Frustrating spins 1/2 on an elongated triangular pyramid

All 7 sites have spin s = 1/2. H = Σ J Sᵢ·Sⱼ over 12 bonds:
J = 3 on 1–2, 2–3, 2–7, 4–5, 5–6
J = −1 on 1–4, 2–5, 3–6
J = x on 1–3, 1–7, 3–7, 4–6
As x rises from 0, bound the first point x* at which the ground state's total spin changes.

Bounds are rounded outwards (lower ones down, upper ones up), and the intercepts and slopes of the states' lines are rounded up. Percentages come from the printed bounds.

Write H = A + xB. For x ≤ 0, Lieb–Mattis applies to the sublattices {1,3,4,6,7} and {2,5}, of spins 5×1/2 = 5/2 and 2×1/2 = 1, so S = 3/2. Let E be the lowest energy with S = 3/2, and F that of the other 3 sectors. Certified diagonalization (<0.1 s) gives, at x = 0:
S | multiplets | energy ≥ | slope ⟨B⟩ ≤
1/2 | 14 | −6.303 | 0.840
3/2 | 14 | −7.156 | 1.000
5/2 | 6 | −2.678 | 1.000
7/2 | 1 | 2.999 | 1.001

Split B into solvable pieces, with S(…) summing spins:
  0.5 S(1,3,7)² ≥ 0.5×(1/2)×(3/2) = 0.375
  S₄·S₆ ≥ −(1/2)×(1/2 + 1) = −0.75
Subtract the squares' s(s+1) terms, 1.5×0.75 = 1.125. So B ≥ 0.375 − 0.75 − 1.125 = −1.5. By Weyl, F ≥ −6.303 − 1.5x while E's state at x = 0 gives E ≤ −7.155 + 1x, so x* ≥ 0.852/2.5 ≥ 0.340.

E and F are concave, so they lie above their chords and below their states' lines ⟨A⟩ + x⟨B⟩. The spin holds while one of E's lines is under F's chords, and has changed once one of F's lines is under E's chords. A coarse scan first finds the spin changed at x = 1.5, so start there.
x = 1.5: E ≥ −5.659 with line −7.154 + 0.998x, and F ≥ −6.207 (S = 1/2) with line −5.54 − 0.443x.
  −7.154 + 0.998x minus F's chord is −0.851 at 0 and 0.55 at 1.5, so x* ≥ 1.5×0.851/1.401 ≥ 0.91.
  −5.54 − 0.443x minus E's chord is 1.616 at 0 and −0.5455 at 1.5, so x* ≤ 1.5×1.616/2.1615 ≤ 1.13.
x = 1: E ≥ −6.158 with line −7.155 + 0.999x, and F ≥ −6.009 (S = 1/2) with line −5.691 − 0.316x.
  [0, 1] is safe: at worst, at 1, −6.156 < −6.009.
  −7.154 + 0.998x minus F's chord is −0.147 at 1 and 0.55 at 1.5, so x* ≥ 1 + 0.5×0.147/0.697 ≥ 1.1054.
  −5.691 − 0.316x minus E's chord is 0.151 at 1 and −0.506 at 1.5, so x* ≤ 1 + 0.5×0.151/0.657 ≤ 1.1150.
x = 1.12: E ≥ −6.0374 with line −7.1553 + 0.9982x, and F ≥ −6.0494 (S = 1/2) with line −5.6367 − 0.3683x.
  −7.1553 + 0.9982x minus F's chord is −0.1481 at 1 and 0.012084 at 1.12, so x* ≥ 1 + 0.12×0.1481/0.160184 ≥ 1.1109.
  −5.6367 − 0.3683x minus E's chord is 0.153 at 1 and −0.011796 at 1.12, so x* ≤ 1 + 0.12×0.153/0.164796 ≤ 1.1115.

So 1.1109 ≤ x* ≤ 1.1115. The width is 0.054% of the lower end, and Weyl's bound reached 31% of that end. To first order in x, S = 1/2 would cross at (−6.303 + 7.156)/(1 − 0.84) ≈ 5.33. Classical spins start to cant near 1.03. Further diagonalization finds a ground state with S = 1/2 at x = 1.12, 1.5, 2, 3, 5 and 10.